Bazley's bounds for two particles on a sphere, with softened dipolar repulsion

Two spin-½ fermions on the surface of a sphere in ℝ³ have H = −½(∇₁² + ∇₂²) + V, with V = 8/(1 + r³) along the chord r, for unit radius. E is the lowest level of symmetry ³Pᵉ, whose states are functions of r times x₁y₂ − x₂y₁.

Bounds are rounded outwards (lower ones down, upper ones up). Gaps come from the printed numbers.

Write the state as f(r) times the free state with orbital momenta 1 and 1. On f, H = 2 + K + V, and means ⟨…⟩ have the weight r³(4 − r²) on [0, 2]. Here Krᵏ = ¼k(k + 6) rᵏ − k(k + 2) rᵏ⁻², so Kr² = −8 + 4r² and Kr⁴ = −24r² + 10r⁴. ⟨Krᵏ⟩ = 0 and ⟨r⟩ = 48/35 give ⟨r²⟩ = 2, ⟨r³⟩ = 64/21, ⟨r⁴⟩ = 24/5, ⟨r⁵⟩ = 256/33, ⟨r⁶⟩ = 64/5, ⟨r⁷⟩ = 3072/143, ⟨r⁸⟩ = 256/7, ⟨r⁹⟩ = 4096/65 and ⟨r¹¹⟩ = 16384/85.

K has eigenfunctions f₀ = 1, f₁ = 1 − (1/2)r² and f₂ = 1 − (5/4)r² + (5/16)r⁴, at 0, 4 and 10, and ⟨f₁²⟩ = ⟨1 − r² + (1/4)r⁴⟩ = 1 − 2 + 6/5 = 1/5 and ⟨f₂²⟩ = ⟨1 − (5/2)r² + (35/16)r⁴ − (25/32)r⁶ + (25/256)r⁸⟩ = 1 − 5 + 21/2 − 10 + 25/7 = 1/14. If P projects on the first n, Schwarz's inequality gives Bazley's V ≥ P(PV⁻¹P)⁻¹P. K plus this smaller operator is an n × n matrix with all other levels untouched, so its levels are lower bounds. V⁻¹ = (1 + r³)/8 needs
⟨f₀|1 + r³|f₀⟩ = ⟨1 + r³⟩ = 1 + 64/21 = 85/21
⟨f₀|1 + r³|f₁⟩ = ⟨1 − (1/2)r² + r³ − (1/2)r⁵⟩ = 1 − 1 + 64/21 − 128/33 = −64/77
⟨f₁|1 + r³|f₁⟩ = ⟨1 − r² + r³ + (1/4)r⁴ − r⁵ + (1/4)r⁷⟩ = 12923/15015
⟨f₀|1 + r³|f₂⟩ = ⟨1 − (5/4)r² + r³ + (5/16)r⁴ − (5/4)r⁵ + (5/16)r⁷⟩ = 64/1001
⟨f₁|1 + r³|f₂⟩ = ⟨1 − (7/4)r² + r³ + (15/16)r⁴ − (7/4)r⁵ − (5/32)r⁶ + (15/16)r⁷ − (5/32)r⁹⟩ = −64/273
⟨f₂|1 + r³|f₂⟩ = ⟨1 − (5/2)r² + r³ + (35/16)r⁴ − (5/2)r⁵ − (25/32)r⁶ + (35/16)r⁷ + (25/256)r⁸ − (25/32)r⁹ + (25/256)r¹¹⟩ = 31741/102102.
Normalized, V⁻¹ ≈ [[0.5060, −0.2323, 0.02990], [−0.2323, 0.5379, −0.2452], [0.02990, −0.2452, 0.5440]], which is inverted before rounding.
n = 1 gives the level 8/(85/21) ≈ 1.976 < 4, so E − 2 ≥ 1.976.
For n = 2, inverting and adding K gives [[2.4654, 1.0648], [1.0648, 6.3189]], with lowest eigenvalue 4.39215 − √(1.92675² + 1.0648²) ≈ 2.191 < 10, so E − 2 ≥ 2.190.
For n = 3, inverting and adding K gives [[2.549, 1.305, 0.448], [1.305, 7.008, 1.284], [0.448, 1.284, 12.392]], with lowest eigenvalue 2.194 < 18, so E − 2 ≥ 2.194.

Rayleigh–Ritz in the same functions gives upper bounds. Here are the bounds on E − 2, with gaps relative to V's shift of this level, about 2.19.
n | lower | upper | gap
1 | 1.976 | 2.559 | 27%
2 | 2.1907 | 2.1955 | 0.22%
4 | 2.19438 | 2.19457 | 0.0087%
8 | 2.19454275 | 2.19454303 | 1.3×10⁻⁵%
16 | 2.19454301704 | 2.19454301715 | 5.0×10⁻⁹%
Altogether 4.19454301704 ≤ E ≤ 4.19454301715.